Weighted clusters for the transverse-field Ising ferromagnet on the rhombus-decorated face-centred cubic lattice, h = 1.5

Spins 1/2 with Pauli matrices X, Y, Z sit on the infinite face-centred cubic lattice with every bond replaced by two paths of two bonds. Its 3D cell has 13 sites (A, B1 to B12), and B1(0,−1,−1) is B1 shifted by (0,−1,−1) cells. Each cell's 24 bonds are equivalent, with J = −1: A–B1, A–B1(0,−1,−1), A–B2, A–B2(0,1,1), A–B3, A–B3(−1,0,−1), A–B4, A–B4(1,−1,0), A–B5, A–B5(0,0,1), A–B6, A–B6(−1,1,0), A–B7, A–B7(1,0,0), A–B8, A–B8(0,1,0), A–B9, A–B9(0,1,0), A–B10, A–B10(0,0,−1), A–B11, A–B11(1,0,1), A–B12, A–B12(−1,0,0).
H = Σ J ZᵢZⱼ − h Σ Xᵢ counts each bond once, with h = 1.5. Bound the ground-state energy per site, e.

Bounds are rounded outwards (lower ones down, upper ones up). Gaps and percentages come from the printed numbers.

Let z be the mean of ⟨ZZ⟩ over the bonds and x(A), x(B) those of ⟨X⟩ over each letter's sites. Then e = −(24/13)z − (3/26)x(A) − (18/13)x(B). A site's X term anticommutes with its half of its bonds, of norm 12 at an A site and 1 at a B site. Their squares add, so e ≥ −(1/13)√(1.5² + 12²) − (12/13)√(1.5² + 1²) ≥ −2.5944.

Any state bounds e from above. These repeat a unit along the given cell vectors, perhaps with commuting or disjoint gates on top, so that interval arithmetic can evaluate them on the infinite lattice.
optimized unit | repeated by | e ≤
13 unentangled spins | (1,0,0) (0,1,0) (0,0,1) | −2.3121
13 spins with 24 commuting gates exp(−iθSᶻSᶻ), one a bond, in local axes | (1,0,0) (0,1,0) (0,0,1) | −2.3122
one 13-site cluster | (1,0,0) (0,1,0) (0,0,1) | −2.3122
one 13-site cluster joined by one 4-site gate | (1,0,0) (0,1,0) (0,0,1) | −2.3122

For Anderson's cluster bound, spread one cell's total couplings, −24 for z, −1.5 for x(A) and −18 for x(B), over the matching terms in a cluster, to make an operator W. Averaged over its symmetry copies, ⟨W⟩ = 13e in the ground state, so e ≥ λ/13 for its lowest eigenvalue λ. The weights can be tuned, and other terms added with weights that cancel over equivalent places, since neither changes that average. These are six of 50 clusters tried with tuned weights, each the best trade-off of bound and simplicity in its size range, except II, picked as a weaker contrast:
I, a square: A, B8, A(0,−1,0), B9
II, a bond with three of its 24 neighbours: A, B1, B1(0,−1,−1), B7, B7(1,0,0)
III, a hexagon: A, B5, A(0,0,−1), B3(0,0,−1), A(1,0,0), B12
IV, a hexagon with three of its 63 neighbours: A, B5, A(0,0,−1), B3(0,0,−1), A(1,0,0), B12, B7(1,0,0), B10(0,0,−1), B11(1,0,0)
V, B1 with its two neighbours and eight further sites: B1, A, A(0,1,1), B4, B10, B9(0,1,0), B10(0,1,0), B4(1,0,1), B9(0,1,1), B11(1,0,1), B11(0,1,1)
VI, an octagon with four of its 84 neighbours and two further sites: A, B3, A(1,0,1), B8(1,0,1), A(1,−1,1), B11(1,−1,1), A(0,−1,0), B9, B1(0,−1,0), B12(0,0,1), B2(1,0,1), B7(1,−1,0), A(0,0,1), A(1,−1,0)

The table has certified lower bounds on e, with the number of free weights in brackets. The gap is from a row's best bound to the best trial state's energy, relative to that energy's magnitude, 2.3122.
cluster | sites | bonds | equal weights | tuned weights | added pair terms | added three-site terms | gap | seconds
I | 4 | 4 | −2.3170 | none free | none free | none free | 0.21% | <0.1
II | 5 | 4 | −2.3278 | none free | none free | none free | 0.67% | <0.1
III | 6 | 6 | −2.3137 | none free | none free | none free | 0.065% | <0.1
IV | 9 | 12 | −2.3130 | none free | none free | none free | 0.035% | <0.1
V | 11 | 10 | −2.3284 | −2.3132 (2) | −2.3130 (10) | −2.3129 (35) | 0.030% | 3
VI | 14 | 16 | −2.3139 | −2.3130 (2) | −2.3129 (13) | not run | 0.030% | 18
On V, tuned weights close 94% of the gap from −2.3284, added pair terms 1.2% and added three-site terms 0.62%. The 4 sites of I beat the 5 of II by 0.0108.

Number the sites of I from 1 to 4. Equal weights put −6 for z on 1–2, 1–4, 2–3, 3–4; −0.75 for x(A) on 1, 3; −9 for x(B) on 2, 4. Interval Cholesky factorization proves W ≥ −30.1210, so e ≥ −2.3170.

The best lower bound is the table's entry for V with added three-site terms, whose certificate isn't printed. So −2.3129 ≤ e ≤ −2.3122. Quantum Monte Carlo on 832 sites at temperature 1/10 gives an uncertified −2.3125 ± 0.0005.

Reusing cluster IV, without added terms, at other values of h gives these bounds, beside its uncertified means:
h | e ≥ | z | x(A) | x(B)
0 | −1.8462 | 1.00 | 0.00 | 0.00
0.5 | −1.9034 | 0.97 | 0.02 | 0.24
1 | −2.0660 | 0.89 | 0.05 | 0.45
2 | −2.6230 | 0.69 | 0.16 | 0.71
2.5 | −2.9801 | 0.59 | 0.27 | 0.79
3.5 | −3.7987 | 0.40 | 0.58 | 0.90
Used as a trial state at another h, the original ground state has energy e + (−(1/13)x(A) − (12/13)x(B))(h − 1.5), which can't be below that row's bound. Since e ≤ −2.3122, h = 2 gives (1/13)x(A) + (12/13)x(B) ≤ (−2.6230 + 2.3122)/(−0.5) ≤ 0.622 and h = 1 gives (1/13)x(A) + (12/13)x(B) ≥ (−2.0660 + 2.3122)/0.5 ≥ 0.492.